Raising a lower bound a few operators at a time: 7 electrons in 6 orbitals of the vinoxy radical

The vinoxy radical (C₂H₃O, SMILES [CH2]C=O, with its heavy atoms numbered from the left). Bond lengths in Å: C1–C2 1.41; C2–O 1.23; C1–H4 1.08. We keep 7 electrons in 6 localized ROHF/6-31G orbitals of the doublet, and freeze the other 16. Filled in the mean field: 1 = sp(O), 2 = σ(C1–H4), 3 = π(C2–O). Half filled: 4 = p(C1) − p(O). Empty: 5 = π*(C1–C2–O), 6 = σ*(C1–H4).

Let a_p and b_p remove an up and a down electron from orbital p, and E_pq = a_p†a_q + b_p†b_q. Then H = Σ h_pq E_pq + ½ Σ (pq|rs) (E_pq E_rs − δ_qr E_ps) is defined by these rounded integrals, with h_pq = h_qp and (pq|rs) = (qp|rs) = (rs|pq). Any others are set to zero. That can drop small repulsion integrals, apart from their mean field, which we add to h. With that and the rounding, this H is only a model of the active space. Energies are in millihartree.
h11 = −3410, h22 = −2699, h33 = −2860, h44 = −2335, h55 = −2309, h66 = −1765, h12 = −1, h16 = −17, h26 = −152, h34 = 172, h35 = −307, h45 = 173
(11|11) = 879, (11|22) = 195, (11|33) = 551, (11|44) = 269, (11|55) = 443, (11|66) = 191, (22|22) = 694, (22|33) = 236, (22|44) = 441, (22|55) = 288, (22|66) = 644, (33|33) = 535, (33|44) = 308, (33|55) = 485, (33|66) = 232, (44|44) = 479, (44|55) = 354, (44|66) = 429, (55|55) = 515, (55|66) = 285, (66|66) = 649
(13|13) = 62, (14|14) = 16, (15|15) = 43, (24|24) = 36, (25|25) = 8, (26|26) = 158, (34|34) = 56, (35|35) = 134, (45|45) = 73, (46|46) = 21, (56|56) = 6
(11|12) = 7, (11|16) = 14, (11|26) = 8, (11|34) = −137, (11|35) = 172, (11|45) = −124, (22|12) = −5, (22|16) = −5, (22|26) = 5, (22|34) = 54, (22|35) = −7, (22|45) = 92, (33|16) = 6, (33|26) = 24, (33|34) = −76, (33|35) = 51, (33|45) = −92, (44|26) = 93, (44|34) = 45, (44|45) = 73, (55|26) = 47, (55|34) = −21, (55|35) = −30, (55|45) = −55, (66|16) = −5, (66|26) = −16, (66|34) = 53, (66|35) = −9, (66|45) = 89
(13|14) = −31, (13|15) = 50, (14|15) = −26, (23|24) = 6, (24|25) = 17, (24|46) = 24, (24|56) = 12, (25|46) = 11, (25|56) = 6, (26|34) = 20, (26|35) = −6, (26|45) = 32, (34|35) = −64, (34|45) = 49, (35|45) = −22, (46|56) = 11

E₀ is the lowest energy of this finite-basis H for 7 electrons with total spin 1/2. ⟨H⟩ is linear in the moments γ_pq = ⟨E_pq⟩ and Γ(pq|rs) = ⟨E_pq E_rs⟩ − δ_qr γ_ps, the spin-free one- and two-electron reduced density matrices (RDMs). As H is real, we can take the state to be real, with γ_pq = γ_qp and Γ(pq|rs) = Γ(rs|pq) = Γ(qp|sr). Minimizing ⟨H⟩ over all values of the moments that meet a chosen set of necessary conditions is a semidefinite program, and gives a lower bound (the variational 2-RDM method, or bootstrap).

Our operators are the excitations E_pq, the triplet excitations M_pq = √6 b_p†a_q, the singlet pairs S_pq = b_q a_p + b_p a_q, the triplet pairs T_pq = √6 a_q a_p, the hole pairs S† and T†, and c_p = √2 a_p and c†. The square roots only clear fractions. Averaging a state over all directions of its spin leaves γ and Γ unchanged, so we always do so, for trial states too. Then γ and Γ determine the averages of our operators' products. Normal ordering gives
⟨E_pq†E_rs⟩ = δ_pr γ_qs + Γ(qp|rs)
⟨M_pq†M_rs⟩ = 3δ_pr γ_qs − Γ(qp|rs) − 2Γ(qs|rp)
⟨S_pq†S_rs⟩ = Γ(pr|qs) + Γ(ps|qr)
⟨T_pq†T_rs⟩ = Γ(pr|qs) − Γ(ps|qr)
For holes, add 2δ_pq w_rs + 2δ_rs w_pq − δ_ps w_rq − δ_rq w_ps to each Γ(pq|rs), where w = δ − γ.

The N-representability conditions that we impose are:
- Sum rules, two for the number of electrons and one for the total spin: Σ γ_pp = 7, Σ_r Γ(pq|rr) = 6γ_pq and Σ Γ(pq|qp) = −12.
- Box bounds: 0 ≤ γ_pp ≤ 2, 0 ≤ Γ(pp|qq) ≤ 4, and any other γ is within ±1 and Γ within ±2.
- ⟨A†A⟩ ≥ 0 for each single operator A above.
- The square O†O has ⟨O†O⟩ ≥ 0 for every real combination O of the operators in a chosen basis, so that their moment matrix ⟨A†B⟩ is positive semidefinite. It has a block for each type of operator, and the constant 1 counts as type E. Complete blocks give the P (S, T), Q (S†, T†) and G (E, M) conditions.

This H is small enough to diagonalize, so we do that first. To make a trial state, we take the main kets of the exact lowest state, and optimize and round their amplitudes. This trial state, which we don't normalize, gives an upper bound. In its kets, pq creates the singlet pair a_p†b_q† + a_q†b_p†, pp creates a_p†b_p†, and a lone p creates a_p†.
ψ = 100|11 22 33 4⟩ − 16|11 22 55 4⟩ + 13|11 22 45 3⟩ − 10|11 22 44 3⟩ − 9|11 22 44 5⟩ − 9|11 33 66 4⟩ + 4|11 22 35 4⟩ + 3|11 33 46 2⟩ − 2|11 22 55 3⟩ − 2|11 26 33 5⟩ − 2|22 33 55 4⟩ − |11 25 33 6⟩ + |11 26 33 4⟩ + |11 26 44 3⟩ − |11 45 66 3⟩ + |11 55 66 4⟩ − |22 33 44 5⟩
Its energy is U ≈ −12487.173, and its correlation energy, counted from its first ket, is 54. The orbitals hold 2.00, 1.98, 1.90, 1.02, 0.08 and 0.02 electrons. By the gap we mean U minus the lower bound, and by a gain or loss a rise or fall of the lower bound. We also solve with complete blocks beforehand, and use that bound and E₀ to judge our progress and decide when to stop.

We start with the operators that come nearest to annihilating ψ, those whose ⟨A†A⟩ in ψ is under 0.2 times its average over all states with this number and spin:
Block E: all but the constant, E11, E22, E33, E41, E42, E43, E44, E51, E52, E53, E54, E61, E62, E63 and E64
Block M: all but M41, M42, M43, M44, M51, M52, M53, M54, M61, M62, M63 and M64
Block S: all but S11, S12, S13, S14, S22, S23, S24, S33 and S34
Block S†: all but S36†, S45†, S46†, S55†, S56† and S66†
Block T: all but T12, T13, T14, T23, T24 and T34
Block T†: all but T36†, T45†, T46† and T56†
Block c: c5, c6
Block c†: c1†, c2†, c3†
The bound is then −14283.

At each step we look for single operators or small groups that would rule out the current minimizer, and shortlist them, mainly by cheap estimates that use ψ. We try each candidate by solving again, and keep the one that raises the bound most per operator. Those that we show or work through are picked afterwards: the winner, and a sample that favours large gains and violations. Choices are made before rounding, and ties or very near ties are broken arbitrarily. Gains, losses and computed bounds follow from the rounded gaps, so a very small gain or loss shows as zero. Moments, matrix entries, weights and other diagnostics are each rounded from unrounded values, so they can disagree in the last digits, or show as zero when small. Numbers are computed in floating point unless they are called proved. Proved bounds are rounded outwards, and the windows between them come from the printed numbers, as do percentages. By the minimizer we mean the optimal moments, taken near their analytic centre if they aren't unique.

The dual solution is a certificate: it writes ⟨H⟩ as the bound plus nonnegative terms, such as weighted squares. A term's slack is its value in ψ, so the slacks add up to the gap and show where the bound, or ψ, falls short. In a tight certificate, an operator's square can therefore have a large weight only if the operator nearly annihilates ψ. A certificate's split into squares isn't unique, so squares that we quote in different places can come from different splits.

Step 1. The gap is 1796. We try 30 candidates, and show 10.
Slack in each block or other part of the certificate, leaving out any that rounds to zero: box bounds 1742, single operators 2, E 14, M 15, S 4, S† 15, T 1, T† 3.
(a) The minimizer has Γ(24|25) = −2 (0.00 in ψ; coefficient 34 in ⟨H⟩, counting every term with this moment) and Γ(14|15) = 2 (0.01 in ψ; coefficient −52 in ⟨H⟩). For A = S45†, B = S11† and C = S22†,
⟨A†A⟩ = 2 − γ44 − γ55 + Γ(44|55) + Γ(45|54) = 0.74
⟨A†B⟩ = 2Γ(14|15) = 4, ⟨B†B⟩ = 4 − 4γ11 + 2Γ(11|11) = 0.00
⟨A†C⟩ = 2Γ(24|25) = −4, ⟨B†C⟩ = 2Γ(12|12) = 0.00, ⟨C†C⟩ = 4 − 4γ22 + 2Γ(22|22) = 0.02
So O = A − 0.8B + 0.8C has ⟨O†O⟩ = −12, against 1.0 in ψ.
Adding S45† would constrain Γ(34|35), Γ(34|45), Γ(14|15) and Γ(24|25), whose box-bound terms have slack 245 + 176 + 104 + 68 = 593. It gains 557.
(b) The minimizer has Γ(35|35) = −2 (−0.30 in ψ; coefficient 134 in ⟨H⟩), Γ(33|33) = 0 (1.87 in ψ) and Γ(55|55) = 0.19. For O = S33 + S55,
⟨O†O⟩ = 2Γ(33|33) + 2Γ(55|55) + 4Γ(35|35) = 0.00 + 0.38 − 8.00 = −7.62, against 2.6 in ψ.
Adding S33 would constrain Γ(34|35) and Γ(35|35), whose box-bound terms have slack 245 + 228 = 473. It gains 503.
(c) The minimizer has Γ(25|25) = −2 (0.00 in ψ; coefficient 8 in ⟨H⟩), Γ(15|15) = −2 (−0.04 in ψ; coefficient 43 in ⟨H⟩), γ55 = 0.76 (0.08 in ψ), γ11 = 2.00, γ22 = 1.68, Γ(11|11) = 2.00, Γ(12|12) = 0.00 and Γ(22|22) = 1.37. For O = S55† + 0.8 S11† + 0.8 S22†,
⟨O†O⟩ = [4 − 4γ55 + 2Γ(55|55)] + 0.64[4 − 4γ11 + 2Γ(11|11)] + 0.64[4 − 4γ22 + 2Γ(22|22)] + 3.2Γ(15|15) + 3.2Γ(25|25) + 2.56Γ(12|12) = 1.34 + 0.00 + 0.01 − 6.40 − 6.40 + 0.00 = −11.45, against 3.7 in ψ.
Adding S55† would constrain Γ(35|35), Γ(35|45), Γ(15|15) and Γ(25|25), whose box-bound terms have slack 228 + 88 + 84 + 16 = 416. It gains 450.
Gains from other candidates: E43 → 417; E53 → 494; M52 → 232; M53 → 478; M54 → 178; S11 → 164; S66† → 288.
We keep S45†, which puts a singlet pair into p(C1) − p(O) and π*(C1–C2–O).

Step 2. The gap is 1239. We try 30 candidates, and show 7.
Slack by part: box bounds 1152, single operators 11, E 13, M 19, S 4, S† 37, T 1, T† 2.
Terms with most slack, taking at most one from each block: 158(2 + Γ(26|26)) has 289; 134(2 + Γ(35|35)) has 228; 64(2 + Γ(26|45)) has 126.
(a) The minimizer has Γ(15|15) = −2 (−0.04 in ψ; coefficient 43 in ⟨H⟩), Γ(35|35) = −2 (−0.30 in ψ; coefficient 134 in ⟨H⟩), γ55 = 0.71 (0.08 in ψ), γ11 = 2.00, γ33 = 0.99, Γ(11|11) = 2.00, Γ(13|13) = 0.00, Γ(33|33) = 0 and Γ(55|55) = 0.11. For O = S55† + 0.8 S11† + 0.8 S33†,
⟨O†O⟩ = [4 − 4γ55 + 2Γ(55|55)] + 0.64[4 − 4γ11 + 2Γ(11|11)] + 0.64[4 − 4γ33 + 2Γ(33|33)] + 3.2Γ(15|15) + 3.2Γ(35|35) + 2.56Γ(13|13) = 1.38 + 0.00 + 0.03 − 6.40 − 6.40 + 0.00 = −11.39, against 2.8 in ψ.
Adding S55† would constrain Γ(35|35), Γ(35|45), Γ(15|15) and Γ(25|25), whose box-bound terms have slack 228 + 88 + 84 + 16 = 416. It gains 484.
(b) The minimizer has Γ(24|46) = −2 (−0.04 in ψ; coefficient 48 in ⟨H⟩), Γ(26|44) = −1.92 (−0.01 in ψ; coefficient 186 in ⟨H⟩), Γ(22|44) = 2.01, Γ(24|42) = −1.00, Γ(44|66) = 0.09 and Γ(46|64) = −0.05. For O = S46 + 0.9 S24,
⟨O†O⟩ = [Γ(44|66) + Γ(46|64)] + 0.81[Γ(22|44) + Γ(24|42)] + 1.8[Γ(24|46) + Γ(26|44)] = 0.04 + 0.82 − 7.06 = −6.20, against 0.73 in ψ.
Adding S24 would constrain Γ(26|45), Γ(24|46) and Γ(25|46), whose box-bound terms have slack 126 + 94 + 44 = 264. It gains 207.
Gains from other candidates: E53 → 294; E62 → 440; M52 → 166; M64 → 189; S33 → 288.
We keep S55†, which puts a singlet pair into π*(C1–C2–O). The new certificate has S55† in the square of S33† + 0.48 S55† − 0.43 S45† − 0.36 S35† + …, with weight 70, and its cross terms with S55† supply all of the coefficient 134 of Γ(35|35) in ⟨H⟩.

Step 3. The gap is 755. We try 25 candidates, and show 7.
Slack by part: box bounds 678, E 12, M 11, S 7, S† 43, T 2, T† 2.
(a) The minimizer has Γ(25|46) = −2 (0.00 in ψ; coefficient 22 in ⟨H⟩), Γ(26|45) = −2 (−0.03 in ψ; coefficient 64 in ⟨H⟩), Γ(22|44) = 2.14, Γ(24|42) = −1.07, Γ(55|66) = 0.14 and Γ(56|65) = −0.07. For O = S56 + 0.9 S24,
⟨O†O⟩ = [Γ(55|66) + Γ(56|65)] + 0.81[Γ(22|44) + Γ(24|42)] + 1.8[Γ(25|46) + Γ(26|45)] = 0.07 + 0.87 − 7.20 = −6.26, against 0.77 in ψ.
Adding S24 would constrain Γ(26|45), Γ(24|46) and Γ(25|46), whose box-bound terms have slack 126 + 94 + 44 = 264. It gains 185.
(b) The minimizer has Γ(26|26) = −2 (−0.17 in ψ; coefficient 158 in ⟨H⟩), Γ(26|35) = 2 (0.00 in ψ; coefficient −12 in ⟨H⟩), γ22 = 1.94, γ55 = 0.21, γ66 = 0.09, Γ(26|53) = 0.05, Γ(26|62) = −0.04 and Γ(35|53) = 0.01. For O = E26 + E62 − 0.9 E35,
⟨O†O⟩ = [γ66 + Γ(26|62)] + [γ22 + Γ(26|62)] + 0.81[γ55 + Γ(35|53)] + 2Γ(26|26) − 1.8Γ(26|53) − 1.8Γ(26|35) = 0.05 + 1.90 + 0.18 − 4.00 − 0.09 − 3.60 = −5.56, against 1.7 in ψ.
Adding E62 would constrain Γ(26|26), Γ(26|45), Γ(26|34), Γ(26|35) and γ26, whose box-bound terms have slack 289 + 126 + 79 + 24 + 20 = 538. It gains 467.
Gains from other candidates: E64 → 128; M44 → 124; M62 → 322; M64 → 183; S66† → 291.
We keep E62, which moves an electron from σ(C1–H4) to σ*(C1–H4). The new certificate has E62 in the square of E26 + 0.54 E62 + 0.41 E45 − 0.34 E55 + …, with weight 147, and its cross terms with E62 supply all of the coefficient 158 of Γ(26|26) in ⟨H⟩.

Step 4. The gap is 287.5. We try 24 candidates, and show 10.
Slack by part: box bounds 138, E 72, M 9, S 6, S† 59, T 2, T† 2.
Terms with most slack: 48(2 + Γ(24|46)) has 94; the square of E26 + 0.58 E62 + 0.48 E45 − 0.41 E55 + … with weight 125 has 64.
(a) The minimizer has Γ(25|46) = −2 (0.00 in ψ; coefficient 22 in ⟨H⟩), Γ(26|45) = −0.75 (−0.03 in ψ; coefficient 64 in ⟨H⟩), Γ(22|44) = 2.05, Γ(24|42) = −1.03, Γ(55|66) = 0.34 and Γ(56|65) = −0.17. For O = S56 + 0.9 S24,
⟨O†O⟩ = [Γ(55|66) + Γ(56|65)] + 0.81[Γ(22|44) + Γ(24|42)] + 1.8[Γ(25|46) + Γ(26|45)] = 0.17 + 0.83 − 4.95 = −3.95, against 0.77 in ψ.
Adding S24 would constrain Γ(24|46) and Γ(25|46), whose box-bound terms have slack 94 + 44 = 138. It gains 160.0.
(b) The minimizer has γ44 = 1.18, γ55 = 0.41, Γ(25|52) = −0.38 and Γ(46|64) = −0.14. For O = E25 + 0.8 E64,
⟨O†O⟩ = [γ55 + Γ(25|52)] + 0.64[γ44 + Γ(46|64)] + 1.6Γ(25|46) = 0.03 + 0.67 − 3.20 = −2.50, against 0.65 in ψ.
Adding E64 would constrain Γ(24|46) and Γ(25|46), whose box-bound terms have slack 94 + 44 = 138. It gains 124.5.
(c) The minimizer has Γ(22|55) = 0.76 (0.16 in ψ) and Γ(44|66) = 0.16. For O = M25 − 0.6 M64,
⟨O†O⟩ = [3γ55 − 2Γ(22|55) − Γ(25|52)] + 0.36[3γ44 − 2Γ(44|66) − Γ(46|64)] + 1.2[Γ(25|46) + 2Γ(26|45)] = 0.09 + 1.21 − 4.20 = −2.90, against 1.0 in ψ.
Adding M64 would constrain Γ(24|46) and Γ(25|46), whose box-bound terms have slack 94 + 44 = 138. It gains 121.2.
Gains from other candidates: M44 → 114.5; M52 → 37.6; M54 → 54.0; M62 → 45.8; S33 → 16.9; S56† → 52.9; T45† → 11.1.
We keep S24, which takes a singlet pair from σ(C1–H4) and p(C1) − p(O).

Step 5. The gap is 127.5. We try 25 candidates, and show 11.
Slack by part: E 56, M 5, S 11, S† 51, T 3, T† 2.
(a) The minimizer has γ35 = −0.32 (−0.03 in ψ; coefficient −614 in ⟨H⟩) and Γ(34|45) = −0.82 (−0.20 in ψ; coefficient 98 in ⟨H⟩). For A = T34† and B = T45†,
⟨A†A⟩ = 6 − 3γ33 − 3γ44 + Γ(33|44) − Γ(34|43) = 0.20
⟨A†B⟩ = 3γ35 + Γ(34|45) − Γ(35|44) = −1.65, ⟨B†B⟩ = 6 − 3γ44 − 3γ55 + Γ(44|55) − Γ(45|54) = 2.17
So O = A + 0.6B has ⟨O†O⟩ = −1.0, against 0.78 in ψ.
Adding T45† gains 9.5.
(b) The minimizer has Γ(34|45) = −0.82 (−0.20 in ψ; coefficient 98 in ⟨H⟩), γ35 = −0.32 (−0.03 in ψ; coefficient −614 in ⟨H⟩), γ33 = 1.56, γ55 = 0.34, Γ(34|43) = −0.50 and Γ(45|54) = −0.14. For O = E45 + 0.7 E43,
⟨O†O⟩ = [γ55 + Γ(45|54)] + 0.49[γ33 + Γ(34|43)] + 1.4[γ35 + Γ(34|45)] = 0.20 + 0.52 − 1.60 = −0.88, against 0.22 in ψ.
Adding E43 gains 45.1.
(c) The minimizer has Γ(22|22) = 1.74 (1.98 in ψ), Γ(26|26) = −0.44 (−0.17 in ψ; coefficient 158 in ⟨H⟩), γ22 = 1.870, γ66 = 0.13 and Γ(66|66) = 0.04. For O = S22† + 0.2 S66†,
⟨O†O⟩ = [4 − 4γ22 + 2Γ(22|22)] + 0.04[4 − 4γ66 + 2Γ(66|66)] + 0.8Γ(26|26) = 0.00 + 0.14 − 0.35 = −0.21, against 0.051 in ψ.
Adding S66† gains 15.8.
Gains from other candidates: E54 → 19.9; E63 → 2.8; M44 → 9.5; M54 → 2.7; S22 → 15.5; S33 → 16.2; S33 and S34 → 20.9; S46† → 7.0.
We keep E43, which moves an electron from π(C2–O) to p(C1) − p(O). To see why E45 and E43 go together, note that E45|11 22 45 3⟩ = −2 E43|11 22 33 4⟩ and E45|11 22 35 4⟩ = E43|11 22 33 4⟩. In ψ, |11 22 45 3⟩, |11 22 35 4⟩ and |11 22 33 4⟩ have amplitudes 13, 4 and 100, so they cancel in E45 + 0.22 E43. Its square averages to 0.016 in ψ, against 0.071 for E45 alone. The new certificate has E43 in the square of E45 − 0.9 E55 + 0.9 E66 + 0.42 E43 + …, with weight 66, and its cross terms with E43 supply 55 of the coefficient 98 of Γ(34|45) in ⟨H⟩.

Step 6. The gap is 82.4. We try 28 candidates, and show 14.
Slack by part: E 44, M 5, S 9, S† 21, T 1, T† 2.
Terms with most slack: the square of E26 + 0.42 E45 + 0.36 E62 − 0.32 E55 + … with weight 189 has 30; the square of S33† + 0.36 S55† − 0.29 S45† + 0.24 S11† + … with weight 86 has 13; the square of S46 + 0.46 S56 + 0.44 S24 − 0.07 S36 + … with weight 54 has 8.
(a) The minimizer has Γ(22|22) = 1.78 (1.98 in ψ), Γ(26|26) = −0.43 (−0.17 in ψ; coefficient 158 in ⟨H⟩), γ22 = 1.888, γ66 = 0.11 and Γ(66|66) = 0.03. For O = S22† + 0.2 S66†,
⟨O†O⟩ = [4 − 4γ22 + 2Γ(22|22)] + 0.04[4 − 4γ66 + 2Γ(66|66)] + 0.8Γ(26|26) = 0.008 + 0.145 − 0.344 = −0.191, against 0.051 in ψ.
Adding S66† gains 15.3.
(b) The minimizer has Γ(25|46) = 0.36 (0.00 in ψ; coefficient 22 in ⟨H⟩), Γ(25|52) = −0.24 (−0.08 in ψ; coefficient 8 in ⟨H⟩), γ44 = 1.08, γ55 = 0.26 and Γ(46|64) = 0.02. For O = E25 − 0.3 E64,
⟨O†O⟩ = [γ55 + Γ(25|52)] + 0.09[γ44 + Γ(46|64)] − 0.6Γ(25|46) = 0.020 + 0.099 − 0.216 = −0.097, against 0.091 in ψ.
Adding E64 gains 3.5.
(c) The minimizer has Γ(26|33) = 0.66 (−0.02 in ψ; coefficient 48 in ⟨H⟩). For A = E26, B = E33, C = E22 and D = E62,
⟨A†A⟩ = γ66 + Γ(26|62) = 0.11
⟨A†B⟩ = Γ(26|33) = 0.66, ⟨B†B⟩ = γ33 + Γ(33|33) = 3.19
⟨A†C⟩ = γ26 + Γ(22|26) = 0.41, ⟨B†C⟩ = Γ(22|33) = 3.32, ⟨C†C⟩ = γ22 + Γ(22|22) = 3.67
⟨A†D⟩ = Γ(26|26) = −0.43, ⟨B†D⟩ = Γ(26|33) = 0.66, ⟨C†D⟩ = Γ(22|26) = 0.20, ⟨D†D⟩ = γ22 + Γ(26|62) = 1.89
So O = A − 0.7B + 0.4C + 0.4D has ⟨O†O⟩ = −0.54, against 0.58 in ψ.
Adding E22 and E33 gains 39.4, and separately they gain 4.9 and 9.4.
Gains from other candidates: E11 → 3.1; E22 → 4.9; E33 → 9.4; E33 and E44 → 27.6; E33, E44 and E54 → 32.0; M42 → 3.1; M52 → 1.0; S22 → 12.5; S23 → 0.7; S36† → 0.2; T36† → 0.3.
We keep E22 and E33. The sum E22 + E66 counts the electrons in σ(C1–H4) and σ*(C1–H4) together, and that number fluctuates much less than its parts: its variance is 0 in ψ, against 0.033 for E22 alone. The new certificate has E22 in the square of E55 − 0.93 E45 − 0.87 E66 − 0.61 E22 − 0.23 E43 − 0.2 E34 + …, with weight 80, and its cross terms with E22 supply 42 of the coefficient 108 of Γ(22|34) in ⟨H⟩.

Step 7. The gap is 43.0. We try 27 candidates, and show 8.
Terms with most slack: the square of E26 + 0.43 E45 − 0.29 E55 + 0.26 E62 + … with weight 263 has 16; the square of S33† + 0.84 S22† + 0.5 S35† − 0.38 S34† + … with weight 61 has 5; the square of S46 + 0.41 S56 + 0.25 S24 + 0.07 S36 + … with weight 97 has 4.3.
(a) The minimizer has Γ(35|35) = −0.42 (−0.30 in ψ; coefficient 134 in ⟨H⟩), Γ(35|53) = −0.045 (−0.024 in ψ; coefficient 134 in ⟨H⟩), γ33 = 1.87 and γ55 = 0.088. For O = E35 + 0.2 E53,
⟨O†O⟩ = [γ55 + Γ(35|53)] + 0.04[γ33 + Γ(35|53)] + 0.4Γ(35|35) = 0.043 + 0.073 − 0.168 = −0.052, against 0.014 in ψ.
Adding E53 gains 6.7.
(b) The minimizer has Γ(26|26) = −0.39 (−0.17 in ψ; coefficient 158 in ⟨H⟩), Γ(22|22) = 1.911 (1.98 in ψ), γ22 = 1.950, γ66 = 0.05 and Γ(66|66) = 0.00. For O = S22† + 0.2 S66†,
⟨O†O⟩ = [4 − 4γ22 + 2Γ(22|22)] + 0.04[4 − 4γ66 + 2Γ(66|66)] + 0.8Γ(26|26) = 0.022 + 0.152 − 0.312 = −0.138, against 0.051 in ψ.
Adding S66† gains 11.2.
(c) The minimizer has γ66 = 0.050 (0.018 in ψ) and Γ(22|22) = 1.91 (1.98 in ψ). For A = E66, B = E22, C = E35 and D = 1,
⟨A†A⟩ = γ66 + Γ(66|66) = 0.052
⟨A†B⟩ = Γ(22|66) = 0.029, ⟨B†B⟩ = γ22 + Γ(22|22) = 3.861
⟨A†C⟩ = Γ(35|66) = −0.005, ⟨B†C⟩ = Γ(22|35) = −0.098, ⟨C†C⟩ = γ55 + Γ(35|53) = 0.043
⟨A†D⟩ = γ66 = 0.0497, ⟨B†D⟩ = γ22 = 1.950, ⟨C†D⟩ = γ35 = −0.035, ⟨D†D⟩ = 1
So O = A + 0.85B + 0.6C − 1.7D has ⟨O†O⟩ = −0.043, against 0.021 in ψ.
Adding the constant gains 5.4.
Gains from other candidates: E11 → 4.1; E44 → 4.8; M52 → 0.3; M62 → 6.7; S22 → 9.4.
We keep S66†, which puts a singlet pair into σ*(C1–H4). Note that S22†|11 33 66 4⟩ = S66†|11 22 33 4⟩. These kets have amplitudes −9 and 100 in ψ, so they cancel in S22† + 0.09 S66†. Its square averages to 0.00071 in ψ, against 0.031 for S22† alone. The new certificate has S66† in the square of S22† − 0.24 S26† + 0.13 S66† + 0.06 S44† + …, with weight 152, and its cross terms with S66† supply 78 of the coefficient 158 of Γ(26|26) in ⟨H⟩.

Step 8. The gap is 31.8. We try 29 candidates, and show 8.
Slack by part: E 14.7, M 4.3, S 4.8, S† 7.6, T 0.2, T† 0.2.
Terms with most slack: the square of E45 + 0.81 E26 − 0.71 E55 − 0.49 E33 + … with weight 94 has 10; the square of S33† − 0.44 S34† + 0.44 S22† + 0.32 S35† + … with weight 114 has 3.8; the square of S46 + 0.42 S56 + 0.22 S24 + … with weight 113 has 3.5.
(a) The minimizer has Γ(26|45) = −0.27 (−0.03 in ψ; coefficient 64 in ⟨H⟩). For A = E26, B = E34, C = E54 and D = E53,
⟨A†A⟩ = γ66 + Γ(26|62) = 0.040
⟨A†B⟩ = Γ(26|43) = 0.008, ⟨B†B⟩ = γ44 + Γ(34|43) = 0.11
⟨A†C⟩ = Γ(26|45) = −0.27, ⟨B†C⟩ = Γ(34|45) = −0.25, ⟨C†C⟩ = γ44 + Γ(45|54) = 1.11
⟨A†D⟩ = Γ(26|35) = 0.18, ⟨B†D⟩ = Γ(34|35) = 0.05, ⟨C†D⟩ = γ34 + Γ(35|54) = 0.14, ⟨D†D⟩ = γ33 + Γ(35|53) = 1.83
So O = A + 0.5B + 0.3C − 0.1D has ⟨O†O⟩ = −0.093, against 0.060 in ψ.
Adding E53 and E54 gains 14.3, and separately they gain 6.5 and 4.4.
(b) The minimizer has Γ(35|35) = −0.41 (−0.30 in ψ; coefficient 134 in ⟨H⟩), Γ(35|53) = −0.045 (−0.024 in ψ; coefficient 134 in ⟨H⟩), γ33 = 1.88 and γ55 = 0.088. For O = E35 + 0.2 E53,
⟨O†O⟩ = [γ55 + Γ(35|53)] + 0.04[γ33 + Γ(35|53)] + 0.4Γ(35|35) = 0.043 + 0.073 − 0.164 = −0.048, against 0.014 in ψ.
Adding E53 gains 6.5.
Gains from other candidates: E42 → 0.5; M53 → 1.7; M64 → 0.4; S22 → 3.1; S33 → 2.9; S36† → 0.2.
We keep E53 and E54. Note that E35|11 22 55 4⟩ = E53|11 22 33 4⟩. These kets have amplitudes −16 and 100 in ψ, so they cancel in E35 + 0.16 E53. Its square averages to 0.011 in ψ, against 0.058 for E35 alone. The new certificate has E53 in the square of E35 − 0.29 E34 + 0.2 E53 − 0.1 E26 + …, with weight 188, and its cross terms with E53 supply 76 of the coefficient 134 of Γ(35|35) in ⟨H⟩.

In tables, O combines the new operators, and perhaps some already in the basis, so that its square has a negative average at the minimizer.

Step 9. The gap is 17.52. We try 28 candidates, and show 7.
Slack by part: E 6.5, M 3.2, S 3.8, S† 3.9, T 0.1.
add | O | ⟨O†O⟩ | in ψ | gain
E44 | E26 + 0.7 E44 − 0.4 E55 − 0.35 E33 + 0.1 E62 | −0.049 | 0.017 | 2.09
M43 | M33 + 0.2 M43 | −0.025 | 0.11 | 1.01
M62 | M26 − 0.1 M62 | −0.026 | 0.0048 | 0.82
S22 | S66 + 0.1 S22 | −0.048 | 0.0013 | 2.98
S33 | S55 + 0.2 S33 | −0.049 | 0.0095 | 0.47
S36† | S24† + 0.4 S23† + 0.3 S25† − 0.3 S36† | −0.0040 | 0.018 | 0.07
S46† | S24† + 0.2 S46† | −0.030 | 0.032 | 1.73
We keep S22, which takes a singlet pair from σ(C1–H4). Note that S66|11 33 66 4⟩ = S22|11 22 33 4⟩. These kets have amplitudes −9 and 100 in ψ, so they cancel in S66 + 0.09 S22. Its square averages to 0.00071 in ψ, against 0.031 for S66 alone. The new certificate has S22 in the square of S66 − 0.64 S26 + 0.13 S45 + 0.11 S22 + …, with weight 93, and its cross terms with S22 supply 42 of the coefficient 158 of Γ(26|26) in ⟨H⟩.

Step 10. The gap is 14.54. We try 28 candidates, and show 6.
add | O | ⟨O†O⟩ | in ψ | gain
E11 | E11 − E22 − 0.9 E66 + 0.3 E55 | −0.035 | 0.013 | 0.35
E11, E44 | E44 − 0.7 E11 + 0.7 E45 + 0.6 E22 − 0.6 E55 − 0.4 E33 | −0.061 | 0.022 | 0.95
E64 | E24 + 0.2 E64 | −0.0090 | 0.034 | 0.16
M53 | M35 − 0.6 M33 − 0.2 M53 | −0.036 | 0.10 | 0.54
S33 | S55 + 0.2 S33 | −0.051 | 0.0095 | 0.42
S46† | S24† + 0.2 S46† | −0.037 | 0.032 | 1.64
We keep S46†, which puts a singlet pair into p(C1) − p(O) and σ*(C1–H4).

Step 11. The gap is 12.90. We try 27 candidates.
Slack by part: E 4.3, M 2.6, S 2.4, S† 3.5, T 0.1.
Terms with most slack: the square of S46 + 0.71 S56 + 0.2 S24 + 0.11 S25 + … with weight 77 has 1.9; the square of M66 + 0.96 M22 − 0.56 M33 − 0.34 M11 + … with weight 37 has 1.7; the square of E35 − 0.76 E26 − 0.53 E34 − 0.41 E55 + … with weight 89 has 1.4.
As a check, we then solve for each operator not yet in block E, with these gains: the constant → 0.27; E11 → 0.22; E41 → 0.00; E42 → 0.21; E44 → 0.54; E51 → 0.00; E52 → 0.06; E61 → 0.01; E63 → 0.00; E64 → 0.20.
And for each not yet in block M: M41 → 0.00; M42 → 0.00; M43 → 0.87; M44 → 0.07; M51 → 0.00; M52 → 0.02; M53 → 0.54; M54 → 0.14; M61 → 0.00; M62 → 0.09; M63 → 0.00; M64 → 0.00.
And for each not yet in block S: S11 → 0.00; S12 → 0.01; S13 → 0.00; S14 → 0.00; S23 → 0.10; S33 → 0.31; S34 → 0.00.
And for each not yet in block S†: S36† → 0.11; S56† → 0.70.
And for each not yet in block T†: T36† → 0.09; T45† → 0.01; T46† → 0.02; T56† → 0.00.
The same check in block T gives only gains that round to zero.
The best of these is also the best of our candidates. We keep M43, which moves an electron from π(C2–O) to p(C1) − p(O) and flips its spin.

Steps 12 to 17, showing only what we keep:
step | gap | add | O | ⟨O†O⟩ | in ψ | gain
12 | 12.03 | S56† | S24† + 0.1 S46† + 0.1 S56† | −0.0070 | 0.026 | 0.70
13 | 11.33 | M44, M53 | M35 − 0.2 M53 − 0.1 M44 | −0.025 | 0.045 | 1.23
14 | 10.10 | E44 | E44 + 0.8 E45 − 0.6 E55 − 0.5 E33 | −0.027 | 0.0072 | 0.58
15 | 9.52 | M62 | M26 − 0.6 M35 + 0.1 M53 − 0.1 M62 | −0.038 | 0.019 | 0.57
16 | 8.95 | M54 | M26 − 0.1 M62 − 0.07 M54 − 0.06 M44 | −0.012 | 0.017 | 0.64
17 | 8.31 | 1 | E66 + 0.9 E22 − 1.8 | −0.0047 | 0.00033 | 0.82

With 20 operators added, the bound is −12494.66 and the gap is 7.49. We stop here, because little is left to gain in this way.

Gains from completing one block: E → 0.27; M → 0.11; S → 0.47; S† → 0.03; T → 0.01; T† → 0.07.
Completing every block, which gives all of P, Q and G, would leave a gap of 6.66. Adding the T1 and T2 conditions as well, ⟨O†O + OO†⟩ ≥ 0 for every cubic O, would leave 1.219.

To see which of the first 16 choices still matter, we take each out of the final basis in turn:
operators | gain when added | loss if removed now
S45† | 557 | 108.8
S55† | 484 | 87.9
E62 | 467 | 6.22
S24 | 160.0 | 0.64
E43 | 45.1 | 9.26
E22, E33 | 39.4 | 16.80
S66† | 11.2 | 1.30
E53, E54 | 14.3 | 10.17
S22 | 2.98 | 0.40
S46† | 1.64 | 0.58
M43 | 0.87 | 0.99
S56† | 0.70 | 0.12
M44, M53 | 1.23 | 2.87
E44 | 0.58 | 0.94
M62 | 0.57 | 1.61
M54 | 0.64 | 0.82

A cheaper search takes the candidate with the highest score per operator at each step, without trying the others. Let −v be the lowest eigenvalue that the candidate's block would have at the minimizer, and s the average in ψ of that eigenvector's square. To offset the factors √6, we divide the violations in blocks M, T and T† by 3 before comparing them. From the same start, each score picks up to 13 operators, and stops sooner if it finds no candidate that fits. These are its picks, and the gap after each:
By the violation v: S55† → 1346; S45† → 755; S24 → 570; E62 → 127.5; E43 → 82.4; E33 and E44 → 54.8; S22 → 43.0; S33 → 38.5; S34 → 36.5; S66† → 27.05; E53 → 25.46; E54 → 19.86.
By the relative violation v/(v + s): S45† → 1239; S24 → 1032; S34 → 889; E54 → 810; E43 → 722; S55† → 389; S33 → 379; E62 → 64.1; S66† → 50.0; S36† → 48.3; S22 → 37.8; E53 → 34.4; S46† → 32.1.
By their product v²/(v + s): S45† → 1239; S55† → 755; S24 → 570; E62 → 127.5; E43 → 82.4; E33 and E44 → 54.8; E22 → 38.2; S22 → 30.4; S33 → 27.90; S34 → 25.58; E54 → 21.84; E53 → 17.09.
The search above left 12.03 after 13 operators.

The sum-of-squares certificate for the conditions that we chose, rounded to rational numbers and verified in exact arithmetic, proves E₀ ≥ −12494.67. These are some of its main squares:
weight | operator | slack
352 | E26 + 0.12 E44 + 0.1 E62 − 0.16 + … | 0.6
272 | E66 + 0.97 E22 + 0.46 E45 − 2.02 + … | 0.4
116 | M26 + 0.18 M11 − 0.09 M62 + 0.07 M22 + … | 0.7
88 | M35 + 0.25 M11 − 0.17 M53 − 0.15 M44 + … | 0.8
46 | E35 − 0.78 E34 − 0.41 E44 + 0.85 + … | 0.5
27 | S33† − 0.58 S34† − 0.32 S45† + 0.32 S44† + … | 0.2
Note that E26|11 33 66 4⟩ = E62|11 22 33 4⟩. These kets have amplitudes −9 and 100 in ψ, so they cancel in E26 + 0.09 E62. Its square averages to 0.0017 in ψ, against 0.017 for E26 alone.

With the trial state, we have proved −12494.67 ≤ E₀ ≤ −12487.17, a window of 7.50, or 14% of ψ's correlation energy. Our earlier diagonalization gave E₀ ≈ −12488.16, so the lower bound is off by 6.51 and the upper by 0.99.